An off-centre donor in a flat parabolic wire and a perpendicular magnetic field

The confinement has ω_x = 0.5, and B = 2 lies along z. In effective atomic units and without spin, H = ½(p + A)² + 0.125(x − 2)² − 1/r, with A = (0, 2x). Enclose E, the lowest level, in the 2D continuum.

Bounds, including intermediate ones, are rounded outwards (lower ones down, upper ones up), and each ε up to which W ≥ 0 is proved is rounded down. Gaps and percentages come from the printed numbers.

Expanded, H = H₀ − 1/r with H₀ = ½p² + 2.125x² − ½x + 2x p_y + 0.5. Its normal modes have Ω⁴ − 4.25Ω² = 0, or Ω = 0 and 2.062. So its spectrum starts at E₀ ≈ 1.031.

By the diamagnetic inequality, 0.4975(p + A)² − 1/r ≥ −2/0.995. The rest of H is at least 0.018, so E ≥ −1.993. Giving 0.026p² to the attraction puts its level n = 1/2 at −2/0.052. Then H₀ − 0.026p² has Ω⁴ − 4.029Ω² = 0, or Ω = 0 and 2.007; and a classical minimum of −104/29, so it's at least −2.583. Together, E ≥ −41.045. From above, the trial function e^(−λr) with n, m = 1/2, 0 has ⟨H⟩ = 0.5λ² − 2λ + 0.5 + (51/32)/λ², and λ = 2.3 gives E ≤ −1.153.

To prove E ≥ ε, show that H − ε has no negative eigenvalue. For a share t of the kinetic energy, write H − ε = [t(p² + λ²)/2 − 1/r] + W. The bracket is diagonal in the Sturmians, which are Coulomb functions with the common exponent λ and ⟨1/r⟩ = 1. Its entries are tλn − 1, with n = radial nodes + |m| + ½, so only the first few are negative. If W ≥ 0, then W ≥ WP(PWP)⁻¹PW for any projector P (Aronszajn), and with P on a few Sturmians that leaves a finite matrix. For one function φ, with w = ⟨s, Wφ⟩ on each Sturmian s, the determinant changes sign, so that one negative eigenvalue is lifted, if ⟨φ, Wφ⟩ + Σw²/(tλn − 1) < 0. Sturmians left out of a table have w = 0.

Take t = 0.051, λ = 20 and ε = −13. Then H₀ − 0.0255p² has Ω⁴ − 4.0333Ω² = 0, or Ω = 0 and 2.0083; and a classical minimum of −408/133, so it's at least −2.0636. That is at least ε + tλ²/2 = −2.8, so W ≥ 0. For the single Sturmian φ with n, m = 1/2, 0,
  Wφ = [9.49/r − 186.5 + 2.125x² − ½x + 2x p_y]φ.
The table has each operator's element between s and φ at λ = 1. By scaling, w is their sum with the weights −186.5/20 = −9.325, 2.125/20³ ≈ 2.6563e-4, −0.5/20² = −0.00125 and 2/20 = 0.1, plus 9.49 for s = φ.
s (n, m) | overlap | x² | x | x p_y | w | tλn − 1 | w²/(tλn − 1)
1/2, 0 | 1/2 | 3/8 | 0 | 0 | 4.828 | −0.49 | −47.57
3/2, 0 | −1/2 | −9/8 | 0 | 0 | 4.662 | 0.53 | 41.01
3/2, 1 | 0 | 0 | 3√2/8 | 0 | −6.629e-4 | 0.53 | 8.3e-7
3/2, −1 | 0 | 0 | 3√2/8 | 0 | −6.629e-4 | 0.53 | 8.3e-7
5/2, 0 | 0 | 9/8 | 0 | 0 | 2.988e-4 | 1.55 | 5.8e-8
5/2, 1 | 0 | 0 | −√6/8 | 0 | 3.827e-4 | 1.55 | 9.4e-8
5/2, −1 | 0 | 0 | −√6/8 | 0 | 3.827e-4 | 1.55 | 9.4e-8
5/2, 2 | 0 | 5√6/16 | 0 | √6/8 | 0.03082 | 1.55 | 6.1e-4
5/2, −2 | 0 | 5√6/16 | 0 | −√6/8 | −0.03042 | 1.55 | 6.0e-4
7/2, 0 | 0 | −3/8 | 0 | 0 | −9.961e-5 | 2.57 | 3.9e-9
7/2, 2 | 0 | −√30/16 | 0 | 0 | −9.093e-5 | 2.57 | 3.2e-9
7/2, −2 | 0 | −√30/16 | 0 | 0 | −9.093e-5 | 2.57 | 3.2e-9
The last column and ⟨φ, Wφ⟩ = 4.828 add up to −1.7 < 0. That lifts the bracket's only negative entry, so E ≥ −13.

A mixture φ = Σ c·s does better, at t = 0.046, λ = 15 and ε = −6.7. Then H₀ − 0.023p² has Ω⁴ − 4.0545Ω² = 0, or Ω = 0 and 2.01358; and a classical minimum of −184/109, so it's at least −0.68129. That covers ε + tλ²/2 = −1.525. With ⟨X⟩ for ⟨s, Xφ⟩ at λ = 15,
  w = ⟨s, Wφ⟩ = 14.31·n·c − 105.3⟨1⟩ + 2.125⟨x²⟩ − 0.5⟨x⟩ + 2⟨x p_y⟩.
s (n, m) | c | ⟨1⟩ | ⟨x²⟩ | ⟨x⟩ | ⟨x p_y⟩ | w | tλn − 1 | w²/(tλn − 1)
1/2, 0 | 10 | 0.43333 | 0.0021111 | 0 | 0 | 25.925 | −0.655 | −1026.1
3/2, 0 | −3 | −0.633333 | −0.00766667 | 0 | 0 | 2.2787 | 0.035 | 148.36
3/2, 1 | 0 | 0 | 0 | 0.044783 | 0 | −0.022392 | 0.035 | 0.0143
3/2, −1 | 0 | 0 | 0 | 0.044783 | 0 | −0.022392 | 0.035 | 0.0143
5/2, 0 | 0 | 0.20000 | 0.010333 | 0 | 0 | −21.038 | 0.725 | 610.48
5/2, 1 | 0 | 0 | 0 | −0.042186 | 0 | 0.021093 | 0.725 | 6.14e-4
5/2, −1 | 0 | 0 | 0 | −0.042186 | 0 | 0.021093 | 0.725 | 6.14e-4
5/2, 2 | 0 | 0 | 0.0056701 | 0 | 0.32660 | 0.66525 | 0.725 | 0.610
5/2, −2 | 0 | 0 | 0.0056701 | 0 | −0.32660 | −0.64115 | 0.725 | 0.567
7/2, 0 | 0 | 0 | −0.0061111 | 0 | 0 | −0.012986 | 1.415 | 1.19e-4
7/2, 1 | 0 | 0 | 0 | 0.011547 | 0 | −0.0057735 | 1.415 | 2.36e-5
7/2, −1 | 0 | 0 | 0 | 0.011547 | 0 | −0.0057735 | 1.415 | 2.36e-5
7/2, 2 | 0 | 0 | −0.0043615 | 0 | −0.13693 | −0.28313 | 1.415 | 0.0567
7/2, −2 | 0 | 0 | −0.0043615 | 0 | 0.13693 | 0.26459 | 1.415 | 0.0495
9/2, 0 | 0 | 0 | 0.0013333 | 0 | 0 | 0.0028333 | 2.105 | 3.81e-6
9/2, 2 | 0 | 0 | 0.0010541 | 0 | 0 | 0.0022400 | 2.105 | 2.38e-6
9/2, −2 | 0 | 0 | 0.0010541 | 0 | 0 | 0.0022400 | 2.105 | 2.38e-6
Here Σ cw = 252.4 and the last column sums to −265.9. Their total is negative, so E ≥ −6.7.

Now P takes all Sturmians with n ≤ N. The upper bound is Rayleigh–Ritz's in the same shells, with its own λ, and both are checked in interval arithmetic.
N | functions | λ | t | lower | upper | gap/binding | seconds, given λ
1/2 | 1 | 20 | 0.051 | −13 | −1.1 | 5.0 | 0.02
3/2 | 4 | 15 | 0.046 | −6.1 | −1.18 | 2.1 | 0.02
5/2 | 9 | 12 | 0.044 | −3.8 | −1.30 | 1.1 | 0.02
9/2 | 25 | 5 | 0.047 | −1.61 | −1.327 | 0.12 | 0.02
13/2 | 49 | 5 | 0.046 | −1.351 | −1.3302 | 0.0088 | 0.03
19/2 | 100 | 5 | 0.046 | −1.33147 | −1.330699 | 3.3e-4 | 0.04
27/2 | 196 | 5 | 0.046 | −1.330750 | −1.3307320 | 7.6e-6 | 0.09
39/2 | 400 | 6 | 0.044 | −1.330732940 | −1.330732864 | 3.2e-8 | 0.4
With E₀ ≈ 1.0307764064, the binding energy obeys 2.361509270 ≤ E₀ − E ≤ 2.361509347, and relative gaps use its lower end. The earlier lower bounds fall short of the best upper one by 28% (diamagnetic inequality), 1680% (shared kinetic energy), 494% (one-function projection) and 227% (mixture).

Perturbation theory from −2 adds 0.8984375 at first order, and −0.1753 (|m| = 0), −21/1024 (|m| = 1) and −0.2812 (|m| = 2) at second order. Its total, −1.579, is below the best lower bound by 11% of the binding energy.

Keeping only the lowest angular momenta, at N = 19/2 and the same λ, with t searched afresh:
max abs(m) | its weight in ψ at N = 39/2 (uncertified) | lower | upper
0 | 0.9675 | none found | −1.18
1 | 0.0047 | none found | −1.19
2 | 0.0260 | none found | −1.32
3 | 4.7e-4 | −1.86 | −1.322
4 | 0.0012 | −1.359 | −1.3298

At N = 19/2 and λ = 5, a small t leaves more Sturmians with tλn < 1, and a large t makes W ≥ 0 fail sooner:
t | 1/(tλ) | W ≥ 0 is proved up to ε = | lower
0.005 | 40.0 | 0.921 | none found
0.01 | 20.0 | 0.804 | none found
0.03 | 6.67 | 0.150 | −1.3327
0.046 | 4.35 | −1.257 | −1.33147
0.05 | 4.00 | −2.287 | −2.288

The best Ritz function's moments (uncertified), with the first trial's in brackets, are ⟨1/r⟩ ≈ 4.25 (4.60), ⟨x²⟩ ≈ 0.151 (0.142), ⟨y²⟩ ≈ 0.149 (0.142), ⟨x⟩ ≈ 0.0516 (0) and ⟨L_z⟩ ≈ −0.00524 (0).

Varying the offset, which leaves E₀ the same:
offset | binding at least | at most
0.2 | 2.8439 | 2.8440
1.2 | 2.6733 | 2.6734
2 | 2.3615 | 2.3616
2.6 | 2.0255 | 2.0256

The lowest level of H + gx is concave in g, and its slope is the mean ⟨x⟩. So the chords between lower bounds at ±g and E ≤ −1.330732864 enclose that mean.
g | lower at g | lower at −g | mean ≥ | ≤
0.1 | −1.326118719 | −1.336447762 | 0.046 | 0.058
0.01 | −1.330222718 | −1.331254155 | 0.0510 | 0.0522
0.002 | −1.330630016 | −1.330836302 | 0.05142 | 0.05172